Bound states of a tree with three attractive vertices and three leads

The wires are AD, BC, CF, GJ of length 1; AB, CE, EH, FG, FI of length 2. Half-infinite leads start at C, I and J. A continuous ψ has the energy ∫ψ′² + Σαψ(vertex)², with α = −1/2 at F, I and J; α = 0 at C, D and H; α = 1 at A and G; α = 2 at B; α = 3 at E. Count the levels λ = −κ² below the continuum, and bound them.

Bounds on λ and κ are rounded outwards (lower ones down, upper ones up), and for the supersolution κ coth κℓ is rounded down and κ/sinh κℓ up. Percentages and factors come from the printed bounds, and are rounded up.

For given vertex values, named after the vertices, the least energy is approached with ψ linear on the wires and nearly constant on the leads:

5A²/2 + 7B²/2 + 5C²/2 + D² + 4E² + 3F²/2 + 5G²/2 + H²/2 + J²/2 − AB − 2AD − 2BC − CE − 2CF − EH − FG − FI − 2GJ
= (D − A)² + (3/2)(A − B/3)² + (10/3)(B − 3C/10)² + (1/2)(H − E)² + (7/2)(E − C/7)² + (149/70)(C − 70F/149)² + (1/2)(J − 2G)² + (1/2)(G − F)² + (79/149)(F − 149I/158)² − (149/316)I².

With one negative square, there is exactly one negative level.

Cutting every wire at its midpoint lowers all levels, and forcing ψ = 0 at a vertex's neighbours raises the lowest. Either way, each attractive vertex is left at the centre of a star, whose κ solves one equation.

vertex | cut star | pinned star
F | κ[tanh(κ/2) + 2 tanh(κ)] = 1/2, κ ≤ 0.461 | unbound: Σ1/ℓ = 2 ≥ 1/2
I | κ[1 + tanh(κ)] = 1/2, κ ≤ 0.37 | unbound: Σ1/ℓ = 1/2 ≥ 1/2
J | κ[1 + tanh(κ/2)] = 1/2, κ ≤ 0.416 | unbound: Σ1/ℓ = 1 ≥ 1/2

So λ₁ ≥ −0.213. No pinned star binds, though the network does.

For given vertex values, the least energy plus κ²∫ψ² is a quadratic form. Its matrix Q has the diagonal α + κ×(leads) + Σκ coth κℓ and the off-diagonals −κ/sinh κℓ. At κ = 0.22, (κ coth κℓ, κ/sinh κℓ) is (1.016, 0.992) for ℓ = 1; (0.531, 0.485) for ℓ = 2. Rounded down and applied to (2, 4, 13, 2, 2, 30, 13, 2, 58, 18), Q gives

A: 2.547×2 − 0.485×4 − 0.992×2 = 1.17
B: 3.547×4 − 0.485×2 − 0.992×13 = 0.322
C: 2.783×13 − 0.992×(4 + 30) − 0.485×2 = 1.481
D: 1.016×2 − 0.992×2 = 0.048
E: 4.062×2 − 0.485×(13 + 2) = 0.849
F: 1.578×30 − 0.992×13 − 0.485×(13 + 58) = 0.009
G: 2.547×13 − 0.485×30 − 0.992×18 = 0.705
H: 0.531×2 − 0.485×2 = 0.092
I: 0.251×58 − 0.485×30 = 0.008
J: 0.736×18 − 0.992×13 = 0.352

Such a positive vector with no negative row (a supersolution) makes Q positive semidefinite, so λ₁ ≥ −0.0484. In general Q has one negative pivot for each level below −κ². Take the pivots from A to J.

At κ = 0.213 they are 2.54, 3.45, 2.49, 0.616, 3.96, 1.17, 2.34, 0.470, 0.024, 0.0024, and at 0.212 the negative one is J's −0.022, so −0.04537 ≤ λ₁ ≤ −0.04494.

Against that upper bound, κ² of the deepest cut star overstates the binding energy by at most a factor of 4.8, and the supersolution, with κ set just above the numerical ground state's, overstates it by at most 7.7%.

With R the inverse of the zero-energy form's matrix, changing one α by −1/Rᵥᵥ makes that form singular, and a level passes through zero.

vertex | α | Rᵥᵥ | the count becomes
A | 1 | 105/149 | 2 for α < −44/105 ≈ −0.419
B | 2 | 51/149 | 2 for α < −47/51 ≈ −0.922
C | 0 | 70/149 | 2 for α < −149/70 ≈ −2.13
D | 0 | 254/149 | 2 for α < −149/254 ≈ −0.587
E | 3 | 44/149 | 2 for α < −17/44 ≈ −0.386
F | −1/2 | 0 | 1 for every α
G | 1 | 2 | 2 for α < 1/2
H | 0 | 342/149 | 2 for α < −149/342 ≈ −0.436
I | −1/2 | −316/149 | 0 for α ≥ −9/316 ≈ −0.0285
J | −1/2 | 10 | 2 for α < −3/5